Stability against breakup of charges (+2, −1, +2, −2) of masses (10, 10, 1, 1) in a plane

Four point charges move in a continuous plane, with H = Σ pᵢ²/2mᵢ + Σᵢ<ⱼ qᵢqⱼ/rᵢⱼ and ħ = 1. Particles 1 to 4 have charges +2, −1, +2, −2 and masses 10, 10, 1, 1. E is the bottom of the spectrum, at zero total momentum. Labels such as 12 name groups of particles. Is there a bound state, and by how much?

All bounds are rounded outwards (lower ones down, upper ones up), with T and the required −V rounded up. Percentages come from the printed numbers and, except the first trial function's, are rounded down.

By the HVZ theorem the continuum starts at the lowest breakup into two fragments. A trial energy proves binding only against lower bounds on those. A fragment with no attraction counts as 0, and a pair with attraction −g/r and ν = 1/mᵢ + 1/mⱼ has −2g²/ν. Triples are bounded below by a verified local energy (Barta) or by their pairs. Upper bounds come from Gaussians or from their own breakups. Rounded outwards:
12: g = 2, ν = 0.2, energy −40
14: g = 4, ν = 1.1, energy [−29.091, −29.090]
23: g = 2, ν = 1.1, energy [−7.273, −7.272]
34: g = 4, ν = 2, energy −16
123: [−40.058, −40.000], not shown to be below its pair 12
124: [−49.386, −49.146], at least 22% below its pair 12
134: [−29.328, −29.208], at least 0.40% below its pair 14
234: [−16.591, −16.466], at least 2.9% below its pair 34

The breakups are:
fragments | their charges | energy
12 + 34 | +1, 0 | −56
124 + 3 | −1, +2 | [−49.386, −49.146]
123 + 4 | +3, −2 | [−40.058, −40.000]
14 + 23 | 0, +1 | [−36.364, −36.362]
134 + 2 | +2, −1 | [−29.328, −29.208]
234 + 1 | −1, +2 | [−16.591, −16.466]
13 + 24 | +4, −3 | 0
The lowest is 12 + 34.

A first trial function is exp(−Σ aᵢⱼrᵢⱼ²), with a₁₂ = 160, a₁₄ = 0.14, a₂₃ = 0.047, a₃₄ = 6.2 and the rest zero. Its kinetic energy is Σaν ≈ (160 × 0.2 + 0.14 × 1.1 + 0.047 × 1.1 + 6.2 × 2) ≈ 44.6. Each ⟨1/r⟩ is √(2π/Ω), where Ω is the pair's resistance in a network of conductances aᵢⱼ: Ω₁₂ = 0.006249, Ω₁₃ = 5.438, Ω₁₄ = 5.358, Ω₂₃ = 5.441, Ω₂₄ = 5.361, Ω₃₄ = 0.1604. The potential energy is −2 × 31.71 + 4 × 1.075 − 4 × 1.083 − 2 × 1.075 + 2 × 1.083 − 4 × 6.259 ≈ −88.5. The total, about −43.9, is 22% short of −56.000.

Sums of such Gaussians, with every aᵢⱼ locally optimized as a random search adds terms, under a growing cap on their widths, give in ball arithmetic the upper bounds U. Margins are relative, and rounded down.
Gaussians | U | margin below −56.000 | seconds
1 | −43.9 | −21.7% | 0.07
3 | −53.0 | −5.36% | 0.2
8 | −55.6 | −0.715% | 0.6
20 | −57.244 | 2.22% | 1.3
60 | −57.658 | 2.96% | 3.1
200 | −57.704 | 3.04% | 12

U first passes −56.000 with 20 Gaussians. The system is bound, by at least 1.70. A separate splitting of H into triples gives E ≥ −61.06, so the binding energy is at most 5.06.

In the last trial state (⟨1/r⟩ is rounded so as to raise the energy, and ⟨r⟩ is uncertified):
pairs | qᵢqⱼ | ⟨1/r⟩ | ⟨r⟩ | ⟨r⟩ of the pair alone
12 | −2 | 38.804 | 0.0525 | 0.0500
13 | +4 | 3.7449 | 0.417 | –
14 | −4 | 7.3318 | 0.310 | 0.138
23 | −2 | 3.9427 | 0.416 | 0.275
24 | +2 | 6.3117 | 0.316 | –
34 | −4 | 7.0471 | 0.292 | 0.250
Its potential energy is thus V ≤ −115.40, and its kinetic energy is found to be T ≤ 195.14/m₁ + 189.71/m₂ + 6.8295/m₃ + 12.391/m₄. For other masses the same state, best dilated, gives E ≤ −V²/(4T). That proves binding if it's below each breakup whose fragments don't have opposite charges, since a 1/r tail binds any that do. For example:
change | T | E ≤ | those breakups ≥ | verdict
m₁ × 0.8 | 62.584 | −53.19 | −51.56 (12 + 34) | bound
m₁ × 1.25 | 53.803 | −61.87 | −60.45 (12 + 34) | bound
m₂ × 0.8 | 62.449 | −53.31 | −51.56 (12 + 34) | bound
m₂ × 1.25 | 53.912 | −61.75 | −60.45 (12 + 34) | bound
m₃ × 0.8 | 59.413 | −56.03 | −54.23 (12 + 34) | bound
m₃ × 1.25 | 56.340 | −59.09 | −57.78 (12 + 34) | bound
m₄ × 0.8 | 60.804 | −54.75 | −54.23 (12 + 34) | bound
m₄ × 1.25 | 55.228 | −60.28 | −57.78 (12 + 34) | bound
At the original masses it's enough that −V ≥ 113.70 > √(4 × 57.706 × 56.000). The repulsions add up to at most 27.61 and can only raise thresholds, so they could all be 6.1% stronger.